Sharing out the kinetic energy in H₁₄¹³⁺ as a heptagonal antiprism

Nuclei 1–7 (charge 1) are at height z = 0.32, 0.92 from the z axis, at azimuths 0°, 360/7°, …, 2160/7°; nuclei 8–14 (charge 1) are at height z = −0.32, 0.92 from the z axis, at azimuths 180/7°, 540/7°, …, 2340/7°. They are held fixed. An electron in ℝ³, at distances r₁, …, r₁₄ from them, has H = −½Δ − 1/r₁ − … − 1/r₁₄ in atomic units. How well do fragments of fewer than 14 nuclei bound its ground energy E from below?

Bounds are rounded outwards (lower ones down, upper ones up), and distances before "or more" down. Gaps, and the percentages of them closed, come from the printed bounds.

The point group D₇d makes all 14 sites equivalent. The distances are
site | to 1–14
1 | 0.760 (×2), 0.798 (×2), 1.31 (×2), 1.44 (×2), 1.78 (×2), 1.79 (×2), 1.95

If H is an average of Hamiltonians with charges on fewer sites, E is at least the average of their ground energies, since H's ground state is a trial state for each of these fragments. If each fragment's weight is shared among its images under D₇d, it's enough to match the total charge 14 on {1–14}. Single atoms do best with charge 14 each, which gives E ≥ −98. For more sites, a search with linear programs picks weights, and charges in steps of 1. Beyond pairs it skips some sets of sites, favouring the most spread out. Pairs are certified in spheroidal coordinates, larger fragments by Birman–Schwinger.

With nearest-neighbour pairs:
−½Δ − 7/r₁ − 7/r₈ (sites 0.760 apart) ≥ −34.68, weight 1
Its images average to H, so E ≥ −34.68.

With all pairs:
−½Δ − 7/r₁ − 7/r₁₁ (sites 1.95 apart) ≥ −28.10, weight 1
Its images average to H, so E ≥ −28.10.

With triples:
−½Δ − 4/r₁ − 4/r₃ − 4/r₁₂ (sites 1.44, 1.78, 1.78 apart) ≥ −13.38, weight 1/3
−½Δ − 5/r₁ − 5/r₃ − 5/r₁₂ ≥ −19.08, weight 2/3
The charges add up: (1/3)(12) + (2/3)(15) = 14 on {1–14}. So E ≥ −(1/3)(13.38) − (2/3)(19.08) ≥ −17.18.

With quadruples:
−½Δ − 3/r₁ − 3/r₃ − 3/r₁₁ − 3/r₁₃ (sites 1.44, 1.95, 1.31, 1.31, 1.95, 1.44 apart) ≥ −11.37, weight 1/2
−½Δ − 4/r₁ − 4/r₃ − 4/r₁₁ − 4/r₁₃ ≥ −16.64, weight 1/2
The charges add up: (1/2)(12) + (1/2)(16) = 14 on {1–14}. So E ≥ −(1/2)(11.37) − (1/2)(16.64) ≥ −14.01.

With quintuples:
−½Δ − 2/r₁ − 3/r₂ − 3/r₅ − 3/r₁₀ − 3/r₁₃ (sites 0.798 or more apart) ≥ −13.42, weight 1
Its images average to H, so E ≥ −13.42.

With sextuples:
−½Δ − 2/r₁ − 2/r₃ − 2/r₅ − 2/r₈ − 2/r₁₁ − 2/r₁₃ (sites 0.759 or more apart) ≥ −10.82, weight 2/3
−½Δ − 3/r₁ − 3/r₃ − 3/r₅ − 3/r₈ − 3/r₁₁ − 3/r₁₃ ≥ −17.63, weight 1/3
The charges add up: (2/3)(12) + (1/3)(18) = 14 on {1–14}. So E ≥ −(2/3)(10.82) − (1/3)(17.63) ≥ −13.09.

All 14 nuclei together, with 18 Sturmian shells each, give −12.4379 ≤ E ≤ −12.4357 in 4.3 s. Gaps are measured from −12.4357.
fragments | site sets tried | lower | gap/(−E) | previous gap closed | added time
atoms | 1 | −98 | 688% | – | –
nearest-neighbour pairs | 1 | −34.68 | 179% | 74% | 60 ms
all pairs | 7 | −28.10 | 126% | 30% | 0.4 s
triples | 4 | −17.18 | 38% | 70% | 8.5 s
quadruples | 4 | −14.01 | 13% | 67% | 10 s
quintuples | 4 | −13.42 | 7.9% | 37% | 13 s
sextuples | 4 | −13.09 | 5.3% | 34% | 11 s

By weight, the chosen pairs are 1.95 apart, against 1.36 over all 91 pairs. Searching again without one pair and its equivalents takes −28.10 to −28.41 for {1,11}. The pair bound lets each fragment choose its own state, with these uncertified moments:
state | ⟨−½Δ⟩ | ⟨1/r⟩ at 1–14
{1,11}, charges 7, 7 | 24.5 | 3.76
all 14 | 1.8 | 1.01
On average they pay 24.5 of kinetic energy for 52.6 of attraction, where the real state pays 1.8 for 14.2.

The nuclei repel by at least 75.62, so the −34.68 from nearest-neighbour pairs, unlike the atoms' bound, puts this geometry above −0.5, the energy of hydrogen and 13 distant bare nuclei.